Gap at charge neutrality of a Dirac cone in a square superlattice with plane group p4

In the infinite plane, H = σ·p + U + mσz with p = −i∇ and

U = 0.2 C₂
m = 0.2 + 0.6 C₁
C₁ = cos x cos y
C₂ = cos(2x + y) + cos(x − 2y)

The coordinates are the phases of the reciprocal basis vectors b₁ and b₂, the second anticlockwise of the first, and energies are in units of ħ|b₁| times the cone's velocity. Reciprocal vectors G = (h, j) have integer entries, and |G|² = h² + j². Number the bands in order as …, −1, 1, …, continuing from the bare cones. Bound Δ = min E₁(k) − max E₋₁(k).

Bounds, including those on ‖W‖ and |k| below, are rounded outwards (lower ones down, upper ones up). Percentages and bounds on Δ come from the printed numbers.

Subdivision and term-by-term estimates bound the two entries of W = U + mσz: −0.47 ≤ 0.2 + 0.6 C₁ + 0.2 C₂ ≤ 1.2 and −1.2 ≤ −0.2 − 0.6 C₁ + 0.2 C₂ ≤ 0.47. So ‖W‖ ≤ 1.2.

H has no lowest level, so a truncated matrix A gives no bound by itself. In the window |E| < 0.66, and for |k| ≤ 0.708, an omitted wave keeps a margin d = |G| − 0.708 − 1.2 − 0.66. If every d is positive, the omitted block of H − E has an inverse between ±1/d, even while W is being switched on. So by the Schur complement, with N states kept, bands −1 and 1 lie between levels N/2 and N/2 + 1 of A − R and the same levels of A + R, where R = Σ W|p⟩⟨p|W/d over the omitted states. A bound counts only if it falls inside the window. Where a coarse search puts the edges:

states | least d | E₋₁ at Γ, in A | certified | E₁ at Γ, in A | certified
18 | (√4 − 0.708) − 1.86 ≈ −0.57 | −0.1831 | no bound | 0.1831 | no bound
42 | (√8 − 0.708) − 1.86 ≈ 0.26 | −0.1813 | [−0.187, −0.175] | 0.1813 | [0.175, 0.187]
90 | (√16 − 0.708) − 1.86 ≈ 1.43 | −0.18134 | [−0.18140, −0.18129] | 0.18134 | [0.18129, 0.18140]

In A, E₋₁ is too low with 18 states, and E₁ is too high with 18 states. The lattice's symmetries, with the spin turned to match, leave 1/4 of the zone, a triangle with corners Γ = (0, 0), M = (1/2, 1/2) and M′ = (1/2, −1/2).

k | bare cones | E₋₁ | E₁
Γ | 0, 0 | [−0.182, −0.181] | [0.181, 0.182]
(1/2, 0) | −0.50, 0.50 | [−0.495, −0.494] | [0.494, 0.495]
M | −0.71, 0.71 | [−0.575, −0.573] | [0.573, 0.575]

A is affine in k. On a triangle, the top Ritz value of A + R in the centre's states up to band −1 is convex, and so greatest at a corner. Six triangles give E₋₁ ≤ −0.128:

corners | top Ritz value there
Γ, (1/4, 0), (1/4, −1/4) | −0.128, −0.276, −0.347
Γ, (1/4, 1/4), (1/4, 0) | −0.128, −0.347, −0.276
(1/4, −1/4), (1/2, 0), M′ | −0.364, −0.437, −0.537
(1/4, 0), (1/4, 1/4), (1/2, 0) | −0.288, −0.334, −0.480
(1/4, 0), (1/2, 0), (1/4, −1/4) | −0.288, −0.480, −0.334
(1/4, 1/4), M, (1/2, 0) | −0.364, −0.537, −0.437

For E₁, add to A − R a large multiple of the projector on the centre's states up to band −1. By its rank, the least eigenvalue is still at most the level that bounds E₁. That is concave, and so least at a corner. Six triangles give E₁ ≥ 0.128:

corners | least eigenvalue there
Γ, (1/4, 0), (1/4, −1/4) | 0.128, 0.276, 0.347
Γ, (1/4, 1/4), (1/4, 0) | 0.128, 0.347, 0.276
(1/4, −1/4), (1/2, 0), M′ | 0.363, 0.436, 0.537
(1/4, 0), (1/4, 1/4), (1/2, 0) | 0.288, 0.334, 0.480
(1/4, 0), (1/2, 0), (1/4, −1/4) | 0.288, 0.479, 0.333
(1/4, 1/4), M, (1/2, 0) | 0.363, 0.537, 0.436

Conversely, E₋₁ ≥ −0.18140 at Γ and E₁ ≤ 0.18140 there too, so Δ ≤ 0.36280. The slack is the distance to that, as a share of its size. Now bisect the worst cell repeatedly, each half keeping its parent's bound if that is better.

triangles | max E₋₁ ≤ | min E₁ ≥ | Δ ≥ | slack | time
6 + 6 | −0.128 | 0.128 | 0.256 | 29% | 0.2 s
24 + 24 | −0.18112 | 0.18112 | 0.36224 | 0.15% | 0.9 s

So 0.36224 ≤ Δ ≤ 0.36280. Discarding the cells whose bounds rule them out puts the maximum within 0.016 of Γ and the minimum within 0.016 of Γ, up to symmetry.